A waveguide of width 4 with two bulges

x | 0 | 4 | 8 | 10 | 12 | 16 | 20 | 23 | 25 | 27 | 31 | 33 | 39
ceiling | 4 | 3 | 7 | 4 | 1 | 0 | 2 | 2 | 2 | 0 | 1 | 3 | 4
floor | 0 | −1 | 0 | 0 | −1 | −3 | −2 | −3 | −3 | −2 | −1 | −1 | 0

Two hard walls run straight between these heights, and level beyond them. Bound the eigenvalues λₙ of −∇² below the continuum.

Bounds are rounded outwards (lower ones down, upper ones up), and all levels with the potential V are rounded down. Gaps and percentages come from the printed numbers.

The continuum's edge is π²/16 = 0.6168503. A cross-section of width w costs at least V = π²/w², so the lowest level of −f″ + Vf is a lower bound. Trial states f(x) times the local transverse ground state instead see W = V + (π²(a² + ab + b²)/3 + (a − b)²/4)/w², where a and b are the floor's and ceiling's slopes. So every level of −f″ + Wf is an upper bound (Born–Huang).

x | w | a, b | Ww²
0 to 4 | 4 | −1/4, −1/4 | 17π²/16 = 10.49
4 to 8 | 4 to 7 | 1/4, 1 | 23π²/16 + 9/64 = 14.33
8 to 10 | 7 to 4 | 0, −3/2 | 7π²/4 + 9/16 = 17.83
10 to 12 | 4 to 2 | −1/2, −3/2 | 25π²/12 + 1/4 = 20.81
12 to 16 | 2 to 3 | −1/2, −1/4 | 55π²/48 + 1/64 = 11.32
16 to 20 | 3 to 4 | 1/4, 1/2 | 55π²/48 + 1/64 = 11.32
20 to 23 | 4 to 5 | −1/3, 0 | 28π²/27 + 1/36 = 10.26
23 to 25 | 5 | 0, 0 | π² = 9.870
25 to 27 | 5 to 2 | 1/2, −1 | 5π²/4 + 9/16 = 12.90
27 to 31 | 2 | 1/4, 1/4 | 17π²/16 = 10.49
31 to 33 | 2 to 4 | 0, 1 | 4π²/3 + 1/4 = 13.41
33 to 39 | 4 | 1/6, 1/6 | 37π²/36 = 10.14

At the energy edge − κ², the solution that decays on the left starts with f′/f = κ. By Sturm, a level lies lower exactly if f has a node or ends with f′/f < −κ. In unit steps, integrate with each step's least V at κ = 0.49, and with its largest W at κ = 0. The integration carries unrounded values.

to x | w there | least V | f′/f | largest W | f′/f
1 | 4 | 0.617 | 0.490 | 0.655 | 0.038
2 | 4 | 0.617 | 0.490 | 0.655 | 0.073
3 | 4 | 0.617 | 0.490 | 0.655 | 0.104
4 | 4 | 0.617 | 0.490 | 0.655 | 0.129
5 | 19/4 | 0.437 | 0.371 | 0.896 | 0.344
6 | 11/2 | 0.326 | 0.232 | 0.635 | 0.270
7 | 25/4 | 0.253 | 0.083 | 0.474 | 0.093
8 | 7 | 0.201 | −0.095 | 0.367 | −0.164
9 | 11/2 | 0.201 | −0.313 | 0.590 | −0.229
10 | 4 | 0.326 | −0.535 | 1.115 | 0.249
11 | 3 | 0.617 | −0.621 | 2.312 | 1.178
12 | 2 | 1.097 | −0.072 | 5.203 | 2.124
13 | 9/4 | 1.950 | 1.044 | 2.831 | 1.515
14 | 5/2 | 1.579 | 1.091 | 2.237 | 1.290
15 | 11/4 | 1.305 | 0.981 | 1.812 | 1.114
16 | 3 | 1.097 | 0.871 | 1.497 | 0.963
17 | 13/4 | 0.934 | 0.773 | 1.258 | 0.831
18 | 7/2 | 0.806 | 0.685 | 1.072 | 0.712
19 | 15/4 | 0.702 | 0.604 | 0.924 | 0.602
20 | 4 | 0.617 | 0.530 | 0.805 | 0.497
21 | 13/3 | 0.526 | 0.446 | 0.641 | 0.349
22 | 14/3 | 0.453 | 0.363 | 0.547 | 0.204
23 | 5 | 0.395 | 0.280 | 0.471 | 0.042
24 | 5 | 0.395 | 0.233 | 0.395 | −0.189
25 | 5 | 0.395 | 0.204 | 0.395 | −0.540
26 | 7/2 | 0.395 | 0.184 | 1.053 | −0.299
27 | 2 | 0.806 | 0.483 | 3.225 | 1.439
28 | 2 | 2.467 | 1.368 | 2.622 | 1.417
29 | 2 | 2.467 | 1.441 | 2.622 | 1.416
30 | 2 | 2.467 | 1.446 | 2.622 | 1.416
31 | 2 | 2.467 | 1.446 | 2.622 | 1.416
32 | 3 | 1.097 | 0.933 | 3.352 | 1.645
33 | 4 | 0.617 | 0.620 | 1.490 | 1.017
34 | 4 | 0.617 | 0.535 | 0.634 | 0.514
35 | 4 | 0.617 | 0.506 | 0.634 | 0.352
36 | 4 | 0.617 | 0.496 | 0.634 | 0.273
37 | 4 | 0.617 | 0.492 | 0.634 | 0.228
38 | 4 | 0.617 | 0.491 | 0.634 | 0.200
39 | 4 | 0.617 | 0.490 | 0.634 | 0.181

The first ends above −0.49 with no node, so no level is below 0.3767. The second fails to show binding. These and finer steps give these levels, where with V only the first is a bound:

step | levels with V | with W
1 | 0.3815, 0.5317 | unbound
1/4 | 0.4154, 0.5556 | 0.6043, 0.60837
1/32 | 0.4270, 0.5638 | 0.5933, 0.5951

Cutting off a lead 1.5 widths down with a Robin wall of coefficient κ leaves a tail that costs at least its threshold minus κ². So λₙ is at least the smaller of that and the cut region's n-th level, which finite elements bound by Lehmann–Goerisch. The same functions, with tails that decay at the rate κ, give upper bounds. Binding is the edge minus the upper bound.

n | κ | lower | upper | binding/edge | gap/binding
1 | 0.3033 | 0.524807 | 0.524812 | 14.9% | 0.0054%
2 | 0.1722 | 0.587159 | 0.587162 | 4.81% | 0.010%

Neumann cuts at x = 0 and 39 leave level 3 at or above 0.6761, so exactly two levels lie below the edge. Of the binding energies of the first two, in steps of 1/32, V gives 206% and 179%, and W gives 26% and 73%.